Concavity between exact solutions for a sextic potential on the line

(a) A particle on the line has H = −d²/dx² + V with V = x⁶ + 2x⁴ − 6x² (ħ²/2m = 1). E₀ is its lowest energy among odd states. Enclose E₀ using nearby potentials whose lowest states are known in closed form.
(b) As in (a), with V = 9x⁶/4 + 3x⁴ − 19x²/2.
(c) As in (a), with V = 9x⁶ + 6x⁴ − 20x².

Bounds, including those on roots, are rounded outwards (lower ones down, upper ones up). Gaps and percentages come from the rounded numbers as printed.

(a) Writing ψ = xf(|x|) makes f a radial function in 3 dimensions, with ∇²f = f″ + 2f′/x and weight x². Below, x stands for |x|.

Let λ be the coefficient of x² in V, here −6. The lowest level E(λ) is a minimum of linear functions, so it is concave. With φ = e^(−x⁴/4 − x²/2),
  Hφ = [(λ + 4)x² + 3]φ
  H(x²φ) = [(λ + 8)x⁴ + 7x² − 6]φ
  H(x⁴φ) = [(λ + 12)x⁶ + 11x⁴ − 20x²]φ
At λ = −4N − 4, H keeps polynomials of degree N in x², times φ. The N + 1 eigenfunctions so found have at most N nodes in x > 0, so they are the lowest.

N = 0, λ = −4: E = 3.

N = 1, λ = −8: the matrix [[3, −6], [−4, 7]] has the characteristic polynomial E² − 10E − 3, with lowest root 5 − 2√7, between −0.2916 and −0.2915.

N = 2, λ = −12: the matrix [[3, −6, 0], [−8, 7, −20], [0, −4, 11]] has the characteristic polynomial E³ − 21E² + 3E + 537, with lowest root between −4.5281 and −4.528.

The chord from N = 0 to 1 lies under the curve, so E₀ ≥ (1/2)(3) + (1/2)(−0.2916) ≥ 1.3542. The chord from N = 2 to 1, continued, lies over it: E₀ ≤ (3/2)(−0.2915) − (1/2)(−4.5281) ≤ 1.8268.

A trial state does better. Take f = (1 + 3x²)φ with φ = e^(−7x²/4), so that f′/φ = 5x/2 − 21x³/2. Averaging over the normalized φ², ⟨xⁿ⁺²⟩/⟨xⁿ⟩ = (n + 3)/7, so ⟨x²⟩ = 3/7, ⟨x⁴⟩ = 15/49, ⟨x⁶⟩ = 15/49, ⟨x⁸⟩ = 135/343 and ⟨x¹⁰⟩ = 1485/2401. Then
  norm = ⟨9x⁴ + 6x² + 1⟩ = 135/49 + 18/7 + 1 = 310/49
  kinetic = ⟨441x⁶/4 − 105x⁴/2 + 25x²/4⟩ = 135/4 − 225/14 + 75/28 = 285/14
  potential = ⟨9x¹⁰ + 24x⁸ − 41x⁶ − 34x⁴ − 6x²⟩ = 13365/2401 + 3240/343 − 615/49 − 510/49 − 18/7 = −25254/2401
and E₀ ≤ (285/14 − 25254/2401)/(310/49) = 47247/30380 < 1.5553.

So 1.3542 ≤ E₀ ≤ 1.5553, a gap of 4.5% of the height above the bottom of the well (4.51). Numerically (uncertified) E₀ ≈ 1.45628. On the same scale the lower bound misses it by 2.3%, and the upper bounds 1.8268 and 1.5553 by 8.2% and 2.2%.

(b) Let λ be the coefficient of x² in V, here −19/2. With φ = e^(−3x⁴/8 − x²/2),
  Hφ = [(λ + 13/2)x² + 3]φ
  H(x²φ) = [(λ + 25/2)x⁴ + 7x² − 6]φ
  H(x⁴φ) = [(λ + 37/2)x⁶ + 11x⁴ − 20x²]φ
At λ = −6N − 13/2, H keeps polynomials of degree N in x², times φ.

N = 0, λ = −13/2: E = 3.

N = 1, λ = −25/2: the matrix [[3, −6], [−6, 7]] has the characteristic polynomial E² − 10E − 15, with lowest root 5 − 2√10, between −1.3246 and −1.3245.

N = 2, λ = −37/2: the matrix [[3, −6, 0], [−12, 7, −20], [0, −6, 11]] has the characteristic polynomial E³ − 21E² − 61E + 921, with lowest root between −6.9364 and −6.9363.

The chord from N = 0 to 1 lies under the curve, so E₀ ≥ (1/2)(3) + (1/2)(−1.3246) ≥ 0.8377. The chord from N = 2 to 1, continued, lies over it: E₀ ≤ (3/2)(−1.3245) − (1/2)(−6.9364) ≤ 1.4815.

A trial state does better. Take f = (1 + 3x²)φ with φ = e^(−15x²/8), so that f′/φ = 9x/4 − 45x³/4. Averaging over the normalized φ², ⟨xⁿ⁺²⟩/⟨xⁿ⟩ = 2(n + 3)/15, so ⟨x²⟩ = 2/5, ⟨x⁴⟩ = 4/15, ⟨x⁶⟩ = 56/225, ⟨x⁸⟩ = 112/375 and ⟨x¹⁰⟩ = 2464/5625. Then
  norm = ⟨9x⁴ + 6x² + 1⟩ = 12/5 + 12/5 + 1 = 29/5
  kinetic = ⟨2025x⁶/16 − 405x⁴/8 + 81x²/16⟩ = 63/2 − 27/2 + 81/40 = 801/40
  potential = ⟨81x¹⁰/4 + 81x⁸/2 − 261x⁶/4 − 54x⁴ − 19x²/2⟩ = 5544/625 + 1512/125 − 406/25 − 72/5 − 19/5 = −8421/625
and E₀ ≤ (801/40 − 8421/625)/(29/5) = 32757/29000 < 1.1296.

So 0.8377 ≤ E₀ ≤ 1.1296, a gap of 5.3% of the height above the bottom of the well (5.51). Numerically (uncertified) E₀ ≈ 0.97879. On the same scale the lower bound misses it by 2.6%, and the upper bounds 1.4815 and 1.1296 by 9.1% and 2.7%.

(c) Let λ be the coefficient of x² in V, here −20. With φ = e^(−3x⁴/4 − x²/2),
  Hφ = [(λ + 14)x² + 3]φ
  H(x²φ) = [(λ + 26)x⁴ + 7x² − 6]φ
  H(x⁴φ) = [(λ + 38)x⁶ + 11x⁴ − 20x²]φ
At λ = −12N − 14, H keeps polynomials of degree N in x², times φ.

N = 0, λ = −14: E = 3.

N = 1, λ = −26: the matrix [[3, −6], [−12, 7]] has the characteristic polynomial E² − 10E − 51, with lowest root 5 − 2√19, between −3.7178 and −3.7177.

N = 2, λ = −38: the matrix [[3, −6, 0], [−24, 7, −20], [0, −12, 11]] has the characteristic polynomial E³ − 21E² − 253E + 2073, with lowest root between −12.5016 and −12.5015.

The chord from N = 0 to 1 lies under the curve, so E₀ ≥ (1/2)(3) + (1/2)(−3.7178) ≥ −0.3589. The chord from N = 2 to 1, continued, lies over it: E₀ ≤ (3/2)(−3.7177) − (1/2)(−12.5016) ≤ 0.6743.

A trial state does better. Take f = (1 + 5x²)φ with φ = e^(−5x²/2), so that f′/φ = 5x − 25x³. Averaging over the normalized φ², ⟨xⁿ⁺²⟩/⟨xⁿ⟩ = (n + 3)/10, so ⟨x²⟩ = 3/10, ⟨x⁴⟩ = 3/20, ⟨x⁶⟩ = 21/200, ⟨x⁸⟩ = 189/2000 and ⟨x¹⁰⟩ = 2079/20000. Then
  norm = ⟨25x⁴ + 10x² + 1⟩ = 15/4 + 3 + 1 = 31/4
  kinetic = ⟨625x⁶ − 250x⁴ + 25x²⟩ = 525/8 − 75/2 + 15/2 = 285/8
  potential = ⟨225x¹⁰ + 240x⁸ − 431x⁶ − 194x⁴ − 20x²⟩ = 18711/800 + 567/25 − 9051/200 − 291/10 − 6 = −27429/800
and E₀ ≤ (285/8 − 27429/800)/(31/4) = 1071/6200 < 0.1728.

So −0.3589 ≤ E₀ ≤ 0.1728, a gap of 6.8% of the height above the bottom of the well (7.87). Numerically (uncertified) E₀ ≈ −0.12678. On the same scale the lower bound misses it by 2.9%, and the upper bounds 0.6743 and 0.1728 by 10% and 3.8%.